A one-dimensional cluster A₂BC with contact forces

The real line holds two bosons A of mass 2, one particle B of mass 1 and one particle C of mass 1. H = Σpᵢ²/2mᵢ + Σgᵢⱼδ(xᵢ − xⱼ) over six pairs (ħ = 1), where g(AA) = −2, g(AB) = −3, g(AC) = −1 and g(BC) = 2. Is A₂BC stable, and where is the bottom E of its spectrum?

Decimal bounds are rounded outwards (lower ones down, upper ones up). Percentages come from the printed bounds.

A pair of reduced mass μ has the cusp exp(−κ|x|), with κ = −μg: κ(AA) = 2 × 1 = 2, κ(AB) = 3 × 2/3 = 2, κ(AC) = 1 × 2/3 = 2/3 and κ(BC) = −2 × 1/2 = −1. So A₂ is bound at −½ × 2 × 2 = −2, AB is bound at −½ × 2 × 3 = −3 and AC is bound at −½ × 2/3 × 1 = −1/3.

Hall–Post: the internal kinetic energy is the sum of the pairs' relative ones with weights (mᵢ + mⱼ)/6, and each weight divides that pair's energy. Dropping the BC repulsion leaves E ≥ −2/(2/3) − 2 × 3/(1/2) − 2 × (1/3)/(1/2) = −49/3 ≥ −16.3334.

Barta: E is at least the least Hψ/ψ of any positive ψ. The product ψ of the six cusps cancels every δ, and decays in each gap at the rate a = Σκ of the pairs spanning it. With vᵢ = −∂ᵢ ln ψ/mᵢ, the six orderings up to reflection have
ordering | a | v | Hψ/ψ = −Σ½mv² | probability
AABC | 14/3, 16/3, 1/3 | −7/3, −1/3, 5, 1/3 | −49/9 − 1/9 − 25/2 − 1/18 = −163/9 | 0.1963
AACB | 14/3, 16/3, 3 | −7/3, −1/3, 7/3, 3 | −49/9 − 1/9 − 49/18 − 9/2 = −115/9 | 0.0218
ABAC | 14/3, 11/3, 1/3 | −7/3, 1, 5/3, 1/3 | −49/9 − 1/2 − 25/9 − 1/18 = −79/9 | 0.2856
ABCA | 14/3, 11/3, 14/3 | −7/3, 1, −1, 7/3 | −49/9 − 1/2 − 1/2 − 49/9 = −107/9 | 0.0204
ACAB | 14/3, 11/3, 3 | −7/3, 1, 1/3, 3 | −49/9 − 1/2 − 1/9 − 9/2 = −95/9 | 0.0317
BAAC | 3, 11/3, 1/3 | −3, −1/3, 5/3, 1/3 | −9/2 − 1/9 − 25/9 − 1/18 = −67/9 | 0.4442
The least value, in AABC, proves E ≥ −163/9 ≥ −18.1112. The probabilities go as 1/Πa, and averaging with their unrounded values gives E ≤ −18047/1765 ≤ −10.2249.

The v need not be a gradient. Squaring ∂ᵢ + mᵢvᵢ proves E ≥ −max Σ½mv² whenever the separation speeds of two neighbours, before and after their exchange, add up to at least −2g: 4 for AA, 6 for AB, 2 for AC and −4 for BC. The optimum rounds to this, with v reversed and negated in mirror images.
ordering | v | Σ½mv²
AABC | −1.98, 0.02, 3.73, 0.2 | 10.89725
AACB | −2.22, −0.22, 2.66, 2.19 | 10.91265
ABAC | −2.44, −0.1, 2.19, 0.6 | 10.9347
ABCA | −2.09, 0.75, −1.25, 2.34 | 10.9062
ACAB | −2.25, 0.99, 0.11, 3.27 | 10.9111
BAAC | −3.84, −0.18, 1.82, 0.58 | 10.8858
In BAAC, for instance, BA has 3.66 + 2.34 = 6 with ABAC, AA has 2 × 2 = 4 and AC has −1.24 + 3.24 = 2 with BACA. Hence E ≥ −10.9347.

For an upper bound, let the rate in a gap depend freely on the two groups that it separates: a = 4.2 for A–ABC, 3.8 for B–A₂C, 0.028 for C–A₂B, 3.9 for A₂–BC and 4.2 for AB–AC.
ordering | probability | v | Σ½mv² | contacts Σga
AABC | 0.3361 | −2.1, 0.15, 3.872, 0.028 | 11.93 | −8.4 − 11.7 + 0.056 = −20.044
AACB | 0.0025 | −2.1, 0.15, 0.1, 3.8 | 11.66 | −8.4 − 3.9 + 7.6 = −4.7
ABAC | 0.3121 | −2.1, 0, 2.086, 0.028 | 8.762 | −12.6 − 12.6 − 0.028 = −25.228
ABCA | 0.0021 | −2.1, 0, 0, 2.1 | 8.820 | −12.6 + 8.4 − 4.2 = −8.4
ACAB | 0.0023 | −2.1, 0, 0.2, 3.8 | 11.67 | −4.2 − 4.2 − 11.4 = −19.8
BAAC | 0.3449 | −3.8, −0.2, 2.086, 0.028 | 11.61 | −11.4 − 8.4 − 0.028 = −19.828
The unrounded entries give E ≤ −10.7012, and sums of 3, 8 and 24 such functions, with identical particles told apart and then symmetrized, give −10.7135, −10.7239 and −10.7487 (1.6 s).

Against E ≤ −10.7487, relative gaps are 52% for Hall–Post, 68% for Barta and 1.4% for the unrounded v, whose bound is −10.9044 (20 ms). Dropping the BC repulsion lowers that to −12.094.

The same bound on the fragments gives thresholds of at least −10.7621 for C + A₂B, −10/3 for AB + AC, at least −3.2034 for B + A₂C, at least −3.0001 for A + ABC and −2 for A₂ + BC. The upper bound is not below the value for C + A₂B, so stability is left open.